A relativistic kinetic energy with a cubic potential in three dimensions

(a) A particle in three dimensions has H = √(p² + M²) + V with M = 1/2 and V = 2r³ + r² + 4r (ħ = c = 1). Enclose its lowest energy E₀.
(b) As in (a), with M = 1.
(c) As in (a), with M = 2.

Bounds are rounded outwards (lower ones down, upper ones up), and Kato's constant is rounded down. Gaps and percentages come from the rounded numbers as printed.

(a) As e^(−t|p|) preserves positivity, Barta's |p| ≥ (|p|φ)/φ holds for φ > 0. On the Poisson kernel b(b² + r²)^(−2), and on its integral over b, |p| acts as −∂/∂b. By Cauchy–Schwarz, √(p² + M²) ≥ k|p| + M√(1 − k²) for 0 ≤ k ≤ 1.

Kato's inequality has the constant 2/π > 5/8 here, so |p| ≥ (5/8)/r. With k = 24/25 and U = V + (24/25)((5/8)/r),
  r(U − 89/27) = 2r⁴ + r³ + 4r² − 89r/27 + 3/5 = (r − 1/3)²(2r² + 7r/3 + 16/3) + 1/135 ≥ 0
so E₀ ≥ 89/27 + 7/50 = 4639/1350 > 3.43.

φ = (4/25 + r²)^(−1) gives |p| ≥ (4/5)/(4/25 + r²). With k = 24/25 and U = V + (24/25)((4/5)/(4/25 + r²)),
  (25r² + 4)(U − 64/15) = 50r⁵ + 25r⁴ + 108r³ − 308r²/3 + 16r + 32/15 = r(r − 2/5)²(50r² + 65r + 152) + (128/15)(r − 1/2)² + 16r/75 ≥ 0
so E₀ ≥ 64/15 + 7/50 = 661/150 > 4.40.

φ = (9/25 + r²)^(−2) gives |p| ≥ (9/5 − 5r²/3)/(9/25 + r²). With k = 24/25 and U = V + (24/25)((9/5 − 5r²/3)/(9/25 + r²)),
  (25r² + 9)(U − 116/25) = 50r⁵ + 25r⁴ + 118r³ − 147r² + 36r + 36/25 = r(r − 1/2)²(50r² + 75r + 361/2) + (59/4)(r − 73/236)² + 2711/94400 ≥ 0
so E₀ ≥ 116/25 + 7/50 = 239/50 = 4.78.

Upper bound. The state ψ = e^(−a²r²/2) has ⟨H⟩ ≤ √(3a²/2 + 1/4) + 8/(√π·a³) + 3/(2a²) + 8/(√π·a), by concavity of the root. That is least near a = 2.54, and a = 5/2 gives E₀ ≤ √154/4 + 64/(125√π) + 6/25 + 16/(5√π) < 5.44.

So 4.78 ≤ E₀ ≤ 5.44, a gap of 14% of the height above M + min V (4.68). Numerically (uncertified) E₀ ≈ 5.179. On the same scale the lower bounds 3.43, 4.40 and 4.78 miss it by 37%, 17% and 8.5%, and the upper by 5.6%.

(b) Kato's inequality has the constant 2/π > 5/8 here, so |p| ≥ (5/8)/r. With k = 12/13 and U = V + (12/13)((5/8)/r),
  r(U − 16/5) = 2r⁴ + r³ + 4r² − 16r/5 + 15/26 = 2(r² + r/4 − 1/4)² + (39/8)(r − 59/195)² + 11/1950 ≥ 0
so E₀ ≥ 16/5 + 5/13 = 233/65 > 3.58.

φ = (1/9 + r²)^(−1) gives |p| ≥ (2/3)/(1/9 + r²). With k = 12/13 and U = V + (12/13)((2/3)/(1/9 + r²)),
  (9r² + 1)(U − 41/10) = 18r⁵ + 9r⁴ + 38r³ − 359r²/10 + 4r + 187/130 = r(r − 5/12)²(18r² + 24r + 439/8) + (453/80)(r − 1/2)² + 781r/5760 + 19/832 ≥ 0
so E₀ ≥ 41/10 + 5/13 = 583/130 > 4.48.

φ = (49/144 + r²)^(−2) gives |p| ≥ (7/4 − 12r²/7)/(49/144 + r²). With k = 12/13 and U = V + (12/13)((7/4 − 12r²/7)/(49/144 + r²)),
  (144r² + 49)(U − 68/15) = 288r⁵ + 144r⁴ + 674r³ − 378409r²/455 + 196r + 2044/195 = r(r − 1/2)²(288r² + 432r + 1034) + (42921/455)(r − 1/3)² + 353r/910 + 1/1365 ≥ 0
so E₀ ≥ 68/15 + 5/13 = 959/195 > 4.91.

Upper bound. The state ψ = e^(−a²r²/2) has ⟨H⟩ ≤ √(3a²/2 + 1) + 8/(√π·a³) + 3/(2a²) + 8/(√π·a), by concavity of the root. That is least near a = 2.57, and a = 5/2 gives E₀ ≤ √166/4 + 64/(125√π) + 6/25 + 16/(5√π) < 5.56.

So 4.91 ≤ E₀ ≤ 5.56, a gap of 15% of the height above M + min V (4.33). Numerically (uncertified) E₀ ≈ 5.325. On the same scale the lower bounds 3.58, 4.48 and 4.91 miss it by 40%, 20% and 9.6%, and the upper by 5.4%.

(c) Kato's inequality has the constant 2/π > 5/8 here, so |p| ≥ (5/8)/r. With k = 4/5 and U = V + (4/5)((5/8)/r),
  r(U − 3) = 2r⁴ + r³ + 4r² − 3r + 1/2 = (r − 1/3)²(2r² + 7r/3 + 16/9) + (32/9)(r − 7/24)² ≥ 0
so E₀ ≥ 3 + 6/5 = 21/5 = 4.2.

φ = (1/9 + r²)^(−1) gives |p| ≥ (2/3)/(1/9 + r²). With k = 4/5 and U = V + (4/5)((2/3)/(1/9 + r²)),
  (9r² + 1)(U − 96/25) = 18r⁵ + 9r⁴ + 38r³ − 839r²/25 + 4r + 24/25 = (r − 2/5)²(18r³ + 117r²/5 + 1346r/25 + 721/125) + 116/3125 ≥ 0
so E₀ ≥ 96/25 + 6/5 = 126/25 = 5.04.

φ = (121/400 + r²)^(−2) gives |p| ≥ (33/20 − 20r²/11)/(121/400 + r²). With k = 4/5 and U = V + (4/5)((33/20 − 20r²/11)/(121/400 + r²)),
  (400r² + 121)(U − 67/16) = 800r⁵ + 400r⁴ + 1842r³ − 23494r²/11 + 484r + 341/16 = (r − 9/20)²(800r³ + 1120r² + 2688r + 2892/55) + 4(r − 13/8)² + r/275 + 281/2750 ≥ 0
so E₀ ≥ 67/16 + 6/5 = 431/80 > 5.38.

Upper bound. The state ψ = e^(−a²r²/2) has ⟨H⟩ ≤ √(3a²/2 + 4) + 8/(√π·a³) + 3/(2a²) + 8/(√π·a), by concavity of the root. That is least near a = 2.68, and a = 5/2 gives E₀ ≤ √214/4 + 64/(125√π) + 6/25 + 16/(5√π) < 6.00.

So 5.38 ≤ E₀ ≤ 6.00, a gap of 16% of the height above M + min V (3.81). Numerically (uncertified) E₀ ≈ 5.806. On the same scale the lower bounds 4.20, 5.04 and 5.38 miss it by 42%, 20% and 11%, and the upper by 5.1%.